Bottom of the lowest band, from local energies, in a tetragonal lattice with space group P4₃22

A particle in the infinite continuum has H = −∇² + V, where

V = −C₁ − 2 C₂
C₁ = cos x + cos y
C₂ = sin x sin z + sin y cos z

The coordinates are the phases bᵢ·r of the cell's reciprocal basis, so ∇² = ∂x² + ∂y² + 0.75∂z², with energies in units of ħ²b₁²/2m. Reciprocal vectors G = (h, j, l) have integer entries, and |G|² = h² + j² + 0.75l². Bound the least energy E₀, which is measured from V's mean.

Bounds and percentage ranges are rounded outwards (lower limits down, upper ones up). Percentages come from the printed numbers.

Term by term V ≥ −(1×2 + 2×2) = −6, and subdividing the cell proves V ≥ v = −3.47. To improve on E₀ ≥ −3.47, write H = (∇ + ∇S)†·(∇ + ∇S) + ε, with S real and periodic. Here ε = V + ∇²S − |∇S|² is the local energy of exp(−S). The first term is nonnegative and annihilates exp(−S), so min ε ≤ E₀ ≤ max ε (Barta).

Build S from C₁ and C₂. Each symmetrized wave C below has −∇²C = tC, so its coefficient in ∇Cᵢ·∇Cⱼ is that in CᵢCⱼ times (tᵢ + tⱼ − t)/2.

wave | t | size at most
C₁ | 1 | 2
C₂ | 1.75 | 2
C₃ = cos x cos y | 2 | 1
C₄ = cos x sin y cos z + sin x cos y sin z | 2.75 | 2
C₅ = cos 2x + cos 2y | 4 | 2
C₆ = sin 2x sin z + sin 2y cos z | 4.75 | 2
C₇ = sin x sin y sin 2z | 5 | 1
C₈ = cos 2x cos 2z − cos 2y cos 2z | 7 | 2

C₁² = 1 + 2 C₃ + (1/2) C₅, so |∇C₁|² = 1 − (1/2) C₅
C₁C₂ = C₄ + (1/2) C₆, so ∇C₁·∇C₂ = −(1/2) C₆
C₂² = 1/2 − (1/4) C₅ + C₇ + (1/4) C₈, so |∇C₂|² = 7/8 + (1/16) C₅ − (3/4) C₇ − (7/16) C₈

For S = s₁C₁ + s₂C₂, ε has mean −s₁² − 0.875 s₂², and its terms include C₁ times −1 − s₁ and C₂ times −2 − 1.75 s₂.

The coefficients −1 and −8/7 would make ∇²S cancel V. Tuned for a term-by-term estimate, S = −0.23 C₁ − 0.64 C₂ gives
ε = −0.4113 − 0.77 C₁ − 0.88 C₂ + 0.00085 C₅ + 0.1472 C₆ + 0.3072 C₇ + 0.1792 C₈.
The waves add up to at most 4.262 in size, so E₀ ≥ −4.68, which is no better than v.

Tuned for the true minimum, S = −0.45 C₁ − 0.63 C₂ gives
ε = −0.5497875 − 0.55 C₁ − 0.8975 C₂ + 0.07644375 C₅ + 0.2835 C₆ + 0.297675 C₇ + 0.17364375 C₈.
Subdivision proves −1.76 ≤ ε ≤ 1.7 everywhere.

Since min ε is concave in S, it can be maximized numerically, and then proved by subdivision. The listed waves join S in order of their terms' sizes in the last ε above. The shortfall is measured from the upper end of −1.4334 ≤ E₀ ≤ −1.4333, which Ritz's method and a Schur complement give in 642 fully symmetric functions (the ground state is positive, so it has that symmetry).

waves in S | rounded coefficients of C₁, C₂ | E₀ ≥ | relative shortfall | time
C₁ and C₂ | −0.46, −0.63 | −1.758 | 23% | 0.1 s
+ C₆, C₈ | −0.47, −0.70 | −1.713 | 20% | 0.4 s
+ C₃, C₄, C₅, C₇ | −0.60, −0.81 | −1.523 | 6.3% | 0.4 s
+ 8 more from the previous row's ε | −0.67, −0.87 | −1.489 | 3.9% | 0.7 s
+ 16 more from the previous row's ε | −0.71, −0.91 | −1.453 | 1.4% | 1.3 s

Add one wave to C₁ and C₂ and optimize again. C₃ with a rounded coefficient of 0.050 gives E₀ ≥ −1.749 (removing 2.8% of the shortfall), C₄ with −0.038 gives −1.742 (4.9%), C₅ with 0.021 gives −1.735 (7.1%) and C₆ with 0.017 gives −1.736 (6.8%). C₇ and C₈ each remove little or nothing.

Second-order perturbation theory gives −1²×1/1 − 2²×(1/2)/1.75 ≈ −2.1429, which is provably too low, by 49% to 50% of |E₀|.